Casimir bounds for a Heisenberg magnet on a graph of seven sites and twelve bonds

Site i has spin sᵢ and spin vector Sᵢ (ħ = 1). Enclose the lowest eigenvalue E₀ of
  (a) H = 2S₁·S₂ + 2S₁·S₃ + S₂·S₄ + 2S₂·S₅ + S₂·S₆ + S₃·S₅ + 2S₃·S₆ + S₃·S₇ + 2S₄·S₅ + 2S₄·S₇ + 2S₅·S₆ + 2S₆·S₇, with all spins 1/2
  (b) H = 4S₁·S₂ + 4S₁·S₃ + S₂·S₄ + 4S₂·S₅ + S₂·S₆ + S₃·S₅ + 4S₃·S₆ + S₃·S₇ + S₄·S₅ + 2S₄·S₇ + 2S₅·S₆ + S₆·S₇, with all spins 1/2

Bounds are rounded outwards (lower ones down, upper ones up). Percentages come from the rounded numbers as printed.

(a) Giving each term its own lowest eigenvalue, E₀ ≥ −15. Larger blocks can do better, and the addition of angular momenta solves some of them.

If the spins of two groups of sites add up to p ≥ q, the scalar product of their spin vectors is at least −q(p + 1). Allowing stars (a site with some of its neighbours), write H as the sum of the left sides in
  S₁·(S₂ + S₃) ≥ −(1/2)·2 = −1
  S₂·(S₁ + S₄ + S₅) ≥ −(1/2)·(5/2) = −5/4
  S₃·(S₁ + S₅ + S₆ + S₇) ≥ −(1/2)·3 = −3/2
  S₄·(S₅ + S₇) ≥ −1
  S₅·(S₂ + S₄ + S₆) ≥ −5/4
  S₆·(S₂ + S₃ + S₅ + S₇) ≥ −3/2
  S₇·(S₄ + S₆) ≥ −1
The shared terms add up: 1 + 1 = 2 for S₁·S₂, S₁·S₃, S₂·S₅, S₃·S₆, S₄·S₅, S₄·S₇, S₅·S₆, S₆·S₇. So E₀ ≥ −17/2 = −8.5.

Over all pairs of a group with total spin S, Σ Sᵢ·Sⱼ = [S(S+1) − Σ sᵢ(sᵢ+1)]/2. Allowing fully connected groups, write H as the sum of the left sides in
  2S₁·(S₂ + S₃) ≥ −2·(1/2)·2 = −2
  S₄·(S₅ + S₇) ≥ −1
  S₇·(S₄ + S₆) ≥ −1
  S₂·S₄ + S₂·S₅ + S₄·S₅ ≥ (3/4 − 3·(3/4))/2 = −3/4
  S₂·S₅ + S₂·S₆ + S₅·S₆ ≥ −3/4
  S₃·S₅ + S₃·S₆ + S₅·S₆ ≥ −3/4
  S₃·S₆ + S₃·S₇ + S₆·S₇ ≥ −3/4
Here 1 + 1 = 2 for S₄·S₅, S₄·S₇, S₆·S₇, S₂·S₅, S₅·S₆, S₃·S₆. So E₀ ≥ −7. Allowing bipartite blocks (two groups with every bond between them) gains nothing.

For an upper bound, take the state with
  S₂ + S₃ (spin 1) and S₁ coupled to spin 1/2 up, with scalar product −1 and ⟨S₁ᶻ⟩ = −1/6, ⟨S₂ᶻ⟩ = ⟨S₃ᶻ⟩ = 1/3
  S₅ + S₇ (spin 1) and S₄ + S₆ (spin 1) coupled to spin 0, with scalar product −2
In a group of sites at its largest spin p, Sᵢ acts as sᵢ/p times the group's spin, and an inner bond gives sᵢsⱼ. The moments follow from a rule: if spins p and q are coupled to total spin S with Sᶻ = S, the first has the mean z component [S(S+1) + p(p+1) − q(q+1)]/(2S + 2). A bond between separate factors of the state gives ⟨Sᵢᶻ⟩⟨Sⱼᶻ⟩. This gives ⟨H⟩ = 2·(−1/2) + 2·(−1/2) + 2·(−1/2) + 2·(−1/2) + 2·(−1/2) + 2·(−1/2) = −6.

Hence −7 ≤ E₀ ≤ −6, a gap of 17% of the trial energy's depth below the spectrum's mean (at 0). Numerically (uncertified) E₀ ≈ −6.1260, so the lower bound has 87% of the slack.

(b) Term by term, E₀ ≥ −39/2.

Allowing stars, write H as the sum of the left sides in
  2S₄·S₇ ≥ −2·(1/2)·(3/2) = −3/2
  S₁·(S₂ + S₃) ≥ −1
  2S₂·(S₁ + S₅) ≥ −2
  S₂·(S₁ + S₄ + S₅) ≥ −5/4
  2S₃·(S₁ + S₆) ≥ −2
  S₃·(S₁ + S₅ + S₆ + S₇) ≥ −3/2
  S₅·(S₂ + S₄ + S₆) ≥ −5/4
  S₆·(S₂ + S₃ + S₅ + S₇) ≥ −3/2
Here 1 + 2 + 1 = 4 for S₁·S₂, S₁·S₃; 2 + 1 + 1 = 4 for S₂·S₅, S₃·S₆; 1 + 1 = 2 for S₅·S₆. So E₀ ≥ −12.

Allowing fully connected groups, write H as the sum of the left sides in
  2S₄·S₇ ≥ −3/2
  2S₁·(S₂ + S₃) ≥ −2
  2S₂·(S₁ + S₅) ≥ −2
  2S₃·(S₁ + S₆) ≥ −2
  S₂·S₄ + S₂·S₅ + S₄·S₅ ≥ −3/4
  S₂·S₅ + S₂·S₆ + S₅·S₆ ≥ −3/4
  S₃·S₅ + S₃·S₆ + S₅·S₆ ≥ −3/4
  S₃·S₆ + S₃·S₇ + S₆·S₇ ≥ −3/4
Here 2 + 2 = 4 for S₁·S₂, S₁·S₃; 2 + 1 + 1 = 4 for S₂·S₅, S₃·S₆; 1 + 1 = 2 for S₅·S₆. So E₀ ≥ −21/2 = −10.5. Allowing bipartite blocks gains nothing.

For an upper bound, take a + b − c, where a = (1,2)(3,6)(4,7), b = (1,3)(2,5)(4,7), c = (2,5)(3,6)(4,7) are products of singlets (↑↓ − ↓↑)/√2, with the free spin up. Between two of them, Sᵢ·Sⱼ is −3/4 or 3/4 times the overlap if their bonds link i to j in an odd or even number of steps, and otherwise 0. So
  ⟨a|H|a⟩ = (3/4)(−4 − 4 − 2) = −15/2
  ⟨a|b⟩ = 1/4, ⟨a|H|b⟩ = (3/16)(−4 − 4 − 4 − 1 − 1 − 4 − 2 + 2) = −27/8
  ⟨a|c⟩ = −1/2, ⟨a|H|c⟩ = (−3/8)(−4 − 4 − 4 − 2) = 21/4
  ⟨b|H|b⟩ = (3/4)(−4 − 4 − 2) = −15/2
  ⟨b|c⟩ = −1/2, ⟨b|H|c⟩ = (−3/8)(−4 − 4 − 4 − 2) = 21/4
  ⟨c|H|c⟩ = (3/4)(−4 − 4 − 2) = −15/2
and ⟨H⟩ = [−15/2 + 2·(−27/8) − 2·(21/4) − 15/2 − 2·(21/4) − 15/2]/[1 + 2·(1/4) − 2·(−1/2) + 1 − 2·(−1/2) + 1] = −201/22 ≤ −9.1363.

Hence −10.5 ≤ E₀ ≤ −9.1363, a gap of 15% of the trial energy's depth below the spectrum's mean (at 0). Numerically E₀ ≈ −9.2711, so the lower bound has 90% of the slack.